Lowest level of an undecomino with free and repulsive walls

· A · · ·
B C D · ·
E F G H I
· J K · ·

In the union of these 11 unit squares, a particle has the energy ∫|∇ψ|² + ∮αψ², so that ∂ψ/∂n + αψ = 0 on the boundary. Here α = 1 along the bottom of JK, the right of D and the top of HI; and α = 0 (free, or Neumann) on every other wall. Bound the lowest eigenvalue λ, in the continuum. How does λ respond to a change of one wall?

Bounds are rounded outwards (lower ones down, upper ones up). Gaps come from the printed bounds.

A constant ψ gives λ ≤ (1×5)/11 = 5/11. Along a straight run of squares, the energy per unit probability is at least the lowest level of an interval with the same length and end coefficients.

direction | runs | length | α at the ends | level ≥
along x | A | 1 | 0, 0 | 0
along x | BCD | 3 | 0, 1 | 0.1579
along x | EFGHI | 5 | 0, 0 | 0
along x | JK | 2 | 0, 0 | 0
along y | ACFJ | 4 | 0, 1 | 0.0999
along y | BE | 2 | 0, 0 | 0
along y | DGK | 3 | 0, 1 | 0.1579
along y | H, I | 1 | 0, 1 | 0.7401

No square's two runs are cheaper than E's, so slicing gives only λ ≥ 0.

From above, try a piecewise bilinear ψ with these corner values:

 · 18 19  ·  ·  ·
19 18 16  7  ·  ·
18 17 13  7  3  2
18 14 10  8  5  3
 ·  6  6  5  ·  ·

Summed over A to K, ∫|∇ψ|² = (24 + 12 + 82 + 360 + 60 + 150 + 118 + 88 + 28 + 256 + 88)/6 = 211 and ∫ψ² = (11352 + 11670 + 9256 + 4338 + 10128 + 6636 + 3304 + 1234 + 394 + 3040 + 1936)/36 = 1758. The integral of ψ² is 148 where α = 1. So λ ≤ 359/1758 ≤ 0.2043.

Hersch's method gives each shared edge its own number p, and adds p∫ψ² over that edge to the energy on one side and −p∫ψ² on the other, which changes nothing in total. Each square then separates into intervals with these Robin coefficients at their ends (α at walls), and λ is at least the lowest square's level. The table gives each interval's two coefficients and its ground state, with rounded constants and coordinates measured within the square, and adds up the exact levels, each rounded down.

square | x ends: ground state | y ends: ground state | level ≥
A | (0, 0): 1 | (0.199, 0): cos(0.432(1−y)) | 0.1864
B | (0, 0.096): cos(0.305x) | (0.097, 0): cos(0.307(1−y)) | 0.0930 + 0.0939 = 0.1869
C | (−0.096, 0.462): cos(0.535x + 0.18) | (0.127, −0.199): cosh(0.316y + 0.43) | 0.2860 − 0.0997 = 0.1863
D | (−0.462, 1): sin(0.254(1−x) + 0.25) | (0.128, 0): cos(0.350(1−y)) | 0.0644 + 0.1227 = 0.1871
E | (0, 0.318): cos(0.536x) | (0, −0.097): cosh(0.317y) | 0.2869 − 0.1003 = 0.1866
F | (−0.318, 0.315): cosh(0.321(1−x) + 2.3) | (0.522, −0.127): cos(0.538y − 0.77) | −0.1033 + 0.2897 = 0.1864
G | (−0.315, 0.672): sin(0.360(1−x) + 0.49) | (0.214, −0.128): cos(0.239y − 0.73) | 0.1297 + 0.0569 = 0.1866
H | (−0.672, 0.47): cosh(0.744(1−x) + 0.74) | (0, 1): cos(0.860y) | −0.5539 + 0.7401 = 0.1862
I | (−0.47, 0): cosh(0.744(1−x)) | (0, 1): cos(0.860y) | −0.5538 + 0.7401 = 0.1863
J | (0, 0.243): cos(0.474x) | (1, −0.522): sinh(0.195y + 0.20) | 0.2245 − 0.0380 = 0.1865
K | (−0.243, 0): cosh(0.514(1−x)) | (1, −0.214): cos(0.671y − 0.98) | −0.2641 + 0.4503 = 0.1862

Hence λ ≥ 0.1862, set by H and K. Subdividing tightens this. Each row below uses the optimal p on its grid for the lower bound, and Rayleigh–Ritz with piecewise biquadratic functions for the upper one. Graded parts grow as 1:3:5:… from both ends.

parts per side | numbers p | functions | lower | upper | gap/upper | time
1 | 13 | 63 | 0.1866 | 0.1947 | 4.2% | 9 ms
2 equal | 70 | 213 | 0.1907 | 0.1939 | 1.7% | 20 ms
4 graded | 316 | 777 | 0.19253 | 0.19345 | 0.48% | 20 ms
8 graded | 1336 | 2961 | 0.19313 | 0.19338 | 0.13% | 80 ms
16 graded | 5488 | 11553 | 0.193301 | 0.193364 | 0.033% | 0.5 s

With a single wall changed, the same two methods give these enclosures of λ, for seven of the 14 walls.

wall | α | lower | upper
right of D | 1 → 0 | 0.1416 | 0.1419
top of HI | 1 → 0 | 0.1371 | 0.1373
bottom of JK | 1 → 0 | 0.1069 | 0.1071
top of D | 0 → ∞ | 0.3443 | 0.3533
right of I | 0 → ∞ | 0.1974 | 0.1977
left of A | 0 → ∞ | 0.4199 | 0.4298
bottom of HI | 0 → ∞ | 0.2251 | 0.2269